Casimir inequalities for a spin-(½, 3/2, ½, 3/2) Heisenberg branched chain with four sites and one pendant spin per cell

Each cell n ∈ ℤ has spins aₙ, bₙ, cₙ and dₙ of lengths ½, 3/2, ½ and 3/2 (ħ = 1), and

H = Σₙ [aₙ·bₙ + aₙ·aₙ₊₁ + bₙ·cₙ + cₙ·dₙ].

Bound the ground-state energy per cell, e, in exact rationals by adding angular momenta.

Bounds and percentage ranges are rounded outwards (lower ends down, upper ends up), but a fraction's decimal after ≈ is rounded to the nearest. The gap and percentages come from the printed bounds.

Averaged over n, let x = ⟨aₙ·bₙ⟩, y = ⟨aₙ·aₙ₊₁⟩, z = ⟨bₙ·cₙ⟩ and u = ⟨cₙ·dₙ⟩, so that e = x + y + z + u. A block here is two groups of spins, with one coupling inside each and one between them. The pairs in a group of total length A add up to [A(A + 1) − Σs(s + 1)]/2, and groups of lengths A ≥ B have a scalar product in [−B(A + 1), AB]. A block's lowest level is a linear inequality on the means, and a linear program combines these.

Single bonds give x ≥ −5/4, y ≥ −3/4, z ≥ −5/4 and u ≥ −5/4, so e ≥ −5/4 − 3/4 − 5/4 − 5/4 = −9/2 = −4.5.

Blocks of three spins:
- a₁·(b₁ + a₂) ≥ −½×(2 + 1), so x + y ≥ −3/2 (the last optimum had −2).
- c₁·(b₁ + d₁) ≥ −½×(3 + 1), so z + u ≥ −2 (was −5/2).
Then e = (x + y) + (z + u) ≥ −3/2 − 2 = −7/2 = −3.5. An optimal point is x = −5/4, y = −1/4, z = −5/4, u = −3/4. Such blocks of four, five or six gain nothing in x, y, z and u alone.

All two-group blocks of up to six among nine consecutive spins (ordered a₁, b₁, c₁, d₁, a₂, …), with 26 unknowns, stay at −7/2.

From above, take products of blocks in which two groups at full length are coupled to their least total spin. The projection theorem gives the moments, and a bond between blocks has their product. Periods of 1 and 2 cells were searched.
- Single spins, repeated every two cells: point a₁, c₁, b₂, d₂ up and b₁, d₁, a₂, c₂ down. Then x = −3/4, y = −1/4, z = −3/4 and u = −3/4, so e ≤ −5/2 = −2.5.
- Pairs, repeated every two cells: couple b₁ with a₁ to total spin 1, pointing up, so that ⟨a₁·b₁⟩ = −5/4, ⟨bᶻ₁⟩ = 5/4 and ⟨aᶻ₁⟩ = −1/4; likewise d₁ with c₁, pointing up; likewise b₂ with a₂, pointing down; likewise d₂ with c₂, pointing down. Then x = −5/4, y = −1/16, z = −5/16 and u = −5/4, so e ≤ −23/8 = −2.875.
- Up to five spins, repeated every two cells: couple b₁ + d₁ (spin 3) with a₁ + c₁ (spin 1) to total spin 2, pointing up, so that, for example, ⟨a₁·b₁⟩ = −1, ⟨bᶻ₁⟩ = 4/3 and ⟨aᶻ₁⟩ = −1/3; likewise b₂ + d₂ with a₂ + c₂, pointing down. Then x = −1, y = −1/9, z = −1 and u = −1, so e ≤ −28/9 ≈ −3.1111.

Numerically, weighted clusters of 9 spins certify e ≥ −3.390 (0.3 s for the best cluster tried), and a matrix-product state of bond dimension 32 certifies e ≤ −3.353 (2 s). The gap between the rational bounds −7/2 and −28/9 is 0.389, about 12% of |e| ≈ 3.353. By the numerical bounds, the rational lower bound's own error is 28 to 38% of that gap.

The matrix-product state has x = −1.154, y = −0.226, z = −0.965 and u = −1.009 (uncertified). Its excess over −7/2 is the sum of each inequality's slack times its multiplier:

inequality | slack | multiplier | product
x + y ≥ −3/2 | 0.120 | 1 | 0.120
z + u ≥ −2 | 0.026 | 1 | 0.026

These products, from the rounded means, add up to 0.146.

With coupling J on the u bonds, e = x + y + z + Ju. The inequalities above give:

J | optimal x, y, z, u | e ≥
0 to 1 | −5/4, −1/4, −5/4, −3/4 | −11/4 − (3/4)J
1 to 4 | −5/4, −1/4, −3/4, −5/4 | −9/4 − (5/4)J